A moment hierarchy for spins 2 on a truncated cube

All 24 sites have spin s = 2. H = Σ J Sᵢ·Sⱼ over 36 bonds:
J = 1 on the path 1–2–…–24, 1–3, 1–17, 2–11, 4–6, 5–20, 7–9, 8–24, 10–12, 13–15, 14–23, 16–18, 19–21, 22–24
It has 6.0×10¹⁶ states and 48 site symmetries. Enclose its ground-state energy E₀.

Bounds are rounded outwards (lower ones down, upper ones up). Gaps and percentages come from the printed bounds.

Luttinger–Tisza. The matrix J has det(x − J) = x⁵(x + 2)⁵(x + 1)³(x − 1)(x − 2)³(x − 3)(x² − x − 4)³. Its lowest eigenvalue is −2 (5-fold), so J + μ ⪰ 0 for μ = 2. Then H + ½Σ μSᵢ² is a sum of squares, and E₀ ≥ −½Σ μ s(s+1) = −½(24×2×6) ≥ −144.00. With s² instead, unentangled states have ⟨H⟩ ≥ −96.00.

Or split H into solvable pieces and their symmetry images, and add up the minima. S(A) sums the spins on the sites A:
  0.5 S(1,2,3)² ≥ 0 [8 images]
  S₁·S₁₇ ≥ −2×(2 + 1) = −6 [12 images]
Subtract the squares' s(s+1) terms, 12×6 = 72. So E₀ ≥ −12×6 − 72 = −144.

Matrix-product states of spin 1 keeping 10, 30, 100 and 300 multiplets (96 s) certify E₀ ≤ −106.99, −111.83, −113.93 and −114.56. From below, minimize ⟨H⟩ over moments that obey ⟨O†O⟩ ≥ 0 for O in a growing span of operators, and two commutator conditions that any ground state meets. Quadratics are Sᵢ·Sⱼ, Sᵢ×Sⱼ and the symmetric traceless tensors SᵢᵃSⱼᵇ (also with i = j). Gaps are relative to the best trial energy, −114.56:
  the identity and the 24 spins, which is Luttinger–Tisza with the best μ (11 moments, <0.1 s): E₀ ≥ −144.00, gap 26%
  + quadratics on the 36 bonds (100 moments, <0.1 s): E₀ ≥ −120.37, gap 5.1%
  + quadratics on 84 pairs within distance 2 (288 moments, 0.3 s): E₀ ≥ −119.39, gap 4.2%
  + quadratics on all 276 pairs (899 moments, 5 s): E₀ ≥ −119.11, gap 4.0%
  + ⟨[H, Sᵢ·Sⱼ×Sₖ]⟩ = 0 (899 moments, 5 s): E₀ ≥ −119.08, gap 3.9%
  + ⟨[O†, [H, O]]⟩ ≥ 0 (899 moments, 11 s): E₀ ≥ −118.62, gap 3.5%
  + Sᵢ(Sⱼ·Sₖ) and Sᵢ·Sⱼ×Sₖ on connected sites (1653 moments, 16 s): E₀ ≥ −117.05, gap 2.2%
So −4.878 ≤ E₀/24 ≤ −4.773. Entanglement gains at least −96 + 114.56 = 18.56, and the enclosure's width, 2.49, is 13% of that.

The quadratics gain 24.89 in reaching −119.11. That bound falls to −120.48 (6% of the gain lost) without Sᵢ·Sⱼ, falls to −137.93 (76% of the gain lost) without Sᵢ×Sⱼ and barely changes without the tensors.

Uncertified mean ⟨Sᵢ·Sⱼ⟩ in the last relaxation (trial state in brackets), for 228 of the 276 pairs:
  distance 1: −2.41 (−2.37) on 24 pairs like 1–2, −4.92 (−4.80) on 12 pairs like 1–17
  distance 2: 1.87 (1.80) on 48 pairs like 1–4
  distance 3: −1.32 (−2.19) on 24 pairs like 1–5, −0.43 (0.53) on 24 pairs like 1–6, −1.79 (−1.70) on 24 pairs like 1–15
  distance 4: 0.39 (−0.57) on 48 pairs like 1–7
  distance 5: −0.74 (1.17) on 12 pairs like 1–8
  distance 6: 0.73 (−1.18) on 12 pairs like 1–24
The pieces' gap of 26% arises as the trial state's unrounded correlations give 0.5 S(1,2,3)² ≈ 1.9 against 0 and S₁·S₁₇ ≈ −4.8 against −6.

With ⟨H⟩ at most the trial energy, quadratics and commutators certify that in any ground state ⟨Sᵢ·Sⱼ⟩, averaged over the 24 pairs like 1–2, is in [−2.61, −2.13], out of [−6, 4]. Likewise S(S+1) ≤ 37.8, so the total spin is at most 5.